Lower bounds from spin-reflection positivity for a C₁₂H₁₀ hydrocarbon with two hexagons in the Pariser–Parr–Pople model

The molecule is C₁₂H₁₀, with the SMILES C=C1C=CC=C2C(=C)C=CC=C12. Its 12 carbons, numbered in that order, have one π orbital each, and the 13 bonds are 1–2–…–8, 9–10–11–12, 2–12, 6–12 and 7–9. The Hamiltonian is H = −t Σ hᵢⱼ + U Σ nᵢ↑nᵢ↓ + Σ Vᵢⱼ(nᵢ − 1)(nⱼ − 1), where hᵢⱼ = Σσ (c†ᵢσ cⱼσ + h.c.) hops along a bond. Here t = 2.4 eV and U = 11.13 eV. The geometry is idealized as flat, with bonds of 1.4 Å, regular rings and radial bonds from the rings. The last sum has each pair of atoms once. At r Å apart, Vᵢⱼ is the Mataga–Nishimoto form U/(1 + Ur/14.4) rounded to 0.01 eV, which at the shortest distances gives 5.35 eV at 1.40 Å, 3.87 eV at 2.425 Å and 3.52 eV at 2.80 Å.

E(M) is the lowest energy of this finite lattice model with 12 π electrons and Sᶻ = M, that is, with total spin at least M. We certify these energies and the spin gap.

Bounds are rounded outwards (lower ones down, upper ones up), unless marked ≈. Differences and percentages come from the printed numbers, and errors marked < are rounded up.

Atoms 1, 3, 5, 7, 10 and 12 form one sublattice, against six in the other, and we start from half the difference, M = 0. Exchange particles and holes for the down spins, with a sign on one sublattice. A state becomes a 924×924 matrix W, indexed by the occupations a of six up electrons and b of six down holes. H acts as L(W) = TW + WT + D∘W, where T is the spinless hopping, ∘ multiplies entries, and D(a, b) = ½Σᵢⱼ Vᵢⱼ(aᵢ − bᵢ)(aⱼ − bⱼ) with Vᵢᵢ = 11.13 eV. Moving one electron from atom 1 to 2 costs D = 11.13 − 5.35 = 5.78 eV. The matrix V has no eigenvalue below 4.41 eV, so the cross term −a·Vb is minus a Gram matrix.

Replacing a Hermitian W by |W| can't raise that term and changes no other, so some lowest state has W₀ ⪰ 0 (Lieb). If W ≻ 0 and L(W) ⪰ eW, then E(0) tr(W₀W) = tr(W₀L(W)) ≥ e tr(W₀W). This matrix form of Barta's bound needs only 924×924 factorizations for 853,776 amplitudes. The Hückel levels are ±5.737, ±4.253, ±3.494, ±2.400 (twice) and ±0.389 eV. W = 1 has L(W) = 2T, so the lowest six give e ≈ 2×(−18.673) = −37.346 eV. The best determinant found gives −20.64115 eV and a converged Lanczos vector −22.82969 eV. Errors below are measured from the latter, as shares of the correlation energy between the two, 2.18854 eV.

The matrix exp(−βT) is a projected spin-density-wave state, and multiplying its entries by exp(−gD), a Jastrow factor, keeps it positive (β and g are in 1/eV). With tr W² = 1 and δ = 10⁻⁷ added to the diagonal, the largest e and the Rayleigh quotient bracket E(0) (a dash is below −100):

β | g = 0 | g = 0.02 | g = 0.05 | g = 0.07 | g = 0.1
0.15 | [−27.3, −16.8] | [−27.9, −15.8] | [−28.9, −14.2] | [−29.6, −13.1] | [−30.5, −11.5]
0.3 | [−86, −21.0] | [−32.6, −20.9] | [−25.2, −20.3] | [−25.8, −19.5] | [−26.9, −18.0]
0.4 | [–, −21.3] | [−67, −21.7] | [−24.7, −21.7] | [−24.6, −21.3] | [−25.7, −20.2]
0.7 | [–, −20.4] | [–, −21.5] | [−43, −22.43] | [−30.1, −22.61] | [−27.7, −22.27]
1.5 | [–, −19.4] | [–, −20.6] | [−79, −21.93] | [−64, −22.34] | [−50, −22.36]
3 | [–, −18.9] | [–, −20.2] | [–, −21.5] | [–, −22.00] | [–, −22.10]

The best lower bound here, at β = 0.4 and g = 0.07, errs by 81%, and the best upper bound, at β = 0.7 and g = 0.07, by 10%. Lanczos vectors grown from W = 1 needn't be positive, so δ is tuned for their lower bounds.

steps | least eigenvalue of W | δ | E(0) ≥ | error | E(0) ≤ | error
4 | −0.03 | 0.1 | −29.77 | 317% | −18.420 | 201%
8 | −0.007 | 0.1 | −25.99 | 144% | −22.386 | 20%
12 | −0.003 | 0.03 | −26.62 | 173% | −22.793 | 1.7%
16 | −3×10⁻⁴ | 0.003 | −24.05 | 56% | −22.8270 | 0.12%
24 | −9×10⁻⁵ | 0.001 | −23.38 | 25% | −22.82963 | 0.0027%
32 | −2×10⁻⁶ | 3×10⁻⁵ | −22.843 | 0.61% | −22.82969 | <0.0005%

After 89 Lanczos steps, W's eigenvalues begin 0.745, 0.459, 0.186, 0.157 and 0.139. With δ = 10⁻⁹ it proves −22.82970 ≤ E(0) ≤ −22.82969 eV, in 7.6 s. Other sectors go the same way.

M | size of W | free electrons | E(M) ≥ | E(M) ≤ | E(M) − E(M − 1)
0 | 924 | −37.346 | −22.8297 | −22.8296 | –
1 | 792 | −36.568 | −22.4616 | −22.4615 | [0.3680, 0.3682]
2 | 495 | −31.768 | −19.6346 | −19.6345 | [2.8269, 2.8271]
3 | 220 | −26.968 | −16.1218 | −16.1217 | [3.5127, 3.5129]
4 | 66 | −19.980 | −11.9067 | −11.9065 | [4.2150, 4.2153]
5 | 12 | −11.474 | −6.6753 | −6.6752 | [5.2312, 5.2315]
6 | 1 | 0.000 | 0.0000 | 0.0000 | [6.6752, 6.6753]

So the ground state is a singlet, and the lowest state of higher spin is 0.3680 to 0.3682 eV above it, against 0.778 eV for free electrons.